Quantum bond vibrations in an acyclic C₁₄H₁₆ skeleton

In a Su–Schrieffer–Heeger model without Coulomb terms, 14 π electrons in all, each of spin ½, move on 14 carbon atoms, bonded along 1–2–3–4–5–6–7–8–9, 4–13–14, 5–12, 6–10–11. The one-electron matrix h has −t on each of the 13 bonds, and each t is the coordinate of its own untruncated oscillator, with the potential (t − 1)²/κ and the quantum ω. In units of an unstrained bond's hopping, κ = 0.8 and ω = 0.1. Enclose the ground energy E, counted from the free oscillators' zero-point energy.

Bounds are rounded outwards (lower ones down, upper ones up), and both terms of a bond's energy are rounded so as to lower it. The tables' gaps come from the printed numbers.

At t = 1, det(x + h) = (x − 1)(x + 1)(x³ + x² − 2x − 1)(x³ − x² − 2x + 1)(x⁶ − 7x⁴ + 10x² − 1). The occupied Hückel levels are −2.250, −1.802, −1.352, −1.247, −1.000, −0.445, −0.329, which give −16.850. A Lewis structure that doubles 1–2, 3–4, 5–12, 6–7, 8–9, 10–11, 13–14, at t = 1.8, gives E ≤ −7·2.8 = −19.6.

At any geometry the electrons' energy is at least −tr|X|, with X = h − μ, and tr|X| ≤ tr(A + XA⁻¹X)/2 for every matrix A > 0. That is quadratic in the t's, so H lies above a set of softened harmonic oscillators. For μ = 0 and a diagonal A, each atom adds −A/2. A bond gains −ct², with c the mean of 1/A on its two atoms, and its ground energy is −c/(1 − κc) + (ω/2)(√(1 − κc) − 1).
A = 2.2, as in McClelland's bound, gives E ≥ −14·1.1 − 13(0.7143 + 0.0102) = −24.8185. Better, take A = 1.7 on the five atoms with one bond, 2.3 on the six atoms with two bonds and 2.6 on the three atoms with three bonds:
four bonds of type 1–2: c = 200/391, 1 − κc = 231/391, energy −0.8659 − 0.0116
one bond of type 1–3: c = 215/442, 1 − κc = 135/221, energy −0.7963 − 0.011
two bonds of type 2–2: c = 10/23, 1 − κc = 15/23, energy −0.6667 − 0.0097
four bonds of type 2–3: c = 245/598, 1 − κc = 201/299, energy −0.6095 − 0.0091
two bonds of type 3–3: c = 5/13, 1 − κc = 9/13, energy −0.5556 − 0.0084
So E ≥ −(5·1.7 + 6·2.3 + 3·2.6)/2 − 4·0.8775 − 1·0.8073 − 2·0.6764 − 4·0.6186 − 2·0.564 = −24.3225.

From above, relaxing the bonds to t = 1 + κp, with p the bond order, moves the levels to −3.22, −2.71, −2.09, −1.99, −1.73, −0.93, −0.73, at an elastic cost of 5.037. From the unrounded levels, that determinant gives E ≤ −21.754, and mixing in states with one phonon and one electron–hole pair gives E ≤ −21.790 (30 ms). The unrounded levels' HOMO–LUMO gap goes from 0.657 to 1.462. The tables give upper minus lower bound relative to the upper bound's gain over Hückel, here 4.940. The choice A = |X|, with μ at the Fermi level, makes the inequality exact at one geometry. At the relaxed one its diagonal is 1.59, 2.11, 1.87, 2.21, 2.33, 2.21, 1.87, 2.11, 1.59, 2.08, 1.63, 1.50, 2.08, 1.63. The first two rows are worked above, and each later bound is a separate certificate with a full matrix A.
A | E ≥ | gap
a number | −24.8185 | 61%
by number of bonds | −24.3225 | 51%
|X| with every t ≈ 1.51 | −24.102 | 47%
|X| at the relaxed geometry | −21.954 | 3.3%
optimized (7 ms) | −21.952 | 3.3%

At the relaxed geometry the comparison potential touches the true one and is convex, so for classical nuclei that geometry is the global minimum (to 10⁻⁶ in energy). The optimized A leaves frequencies of 0.56, 0.57, 0.60, 0.63, 0.63, 0.67, 0.68, 0.74, 0.79, 0.79, 0.79, 0.81, 0.83 times ω. Against the determinant it loses 0.198, 1.0% of that in the potential's minimum and 99.0% in zero-point energy, while the phonon admixture gains 0.036. Uncertified:
bonds | Hückel p | relaxed t | mean t in the lower bound
1–2, 8–9 | 0.86 | 1.73 | 1.72
2–3, 7–8 | 0.51 | 1.32 | 1.32
3–4, 6–7 | 0.72 | 1.65 | 1.64
4–5, 5–6 | 0.40 | 1.26 | 1.27
4–13, 6–10 | 0.44 | 1.28 | 1.29
5–12 | 0.81 | 1.70 | 1.69
10–11, 13–14 | 0.89 | 1.75 | 1.74

one change | range of relaxed t | E ≥, relaxed A | E ≥, optimized A | E ≤ | gap
ω = 0.03 | as above | −21.815 | −21.814 | −21.765 | 1.0%
ω = 0.3 | as above | −22.354 | −22.336 | −21.854 | 9.6%
ω = 0.5 | as above | −22.753 | −22.707 | −21.911 | 16%
ω = 1 | as above | −23.752 | −23.586 | −22.026 | 30%
κ = 0.1 | 1.04 to 1.09 | −17.483 | −17.483 | −17.454 | 4.8%
κ = 0.2 | 1.08 to 1.18 | −18.117 | −18.116 | −18.062 | 4.5%
κ = 0.3 | 1.11 to 1.27 | −18.751 | −18.751 | −18.674 | 4.2%
κ = 1.2 | 1.36 to 2.14 | −24.555 | −24.552 | −24.344 | 2.8%
κ = 1.5 | 1.41 to 2.43 | −26.526 | −26.524 | −26.290 | 2.5%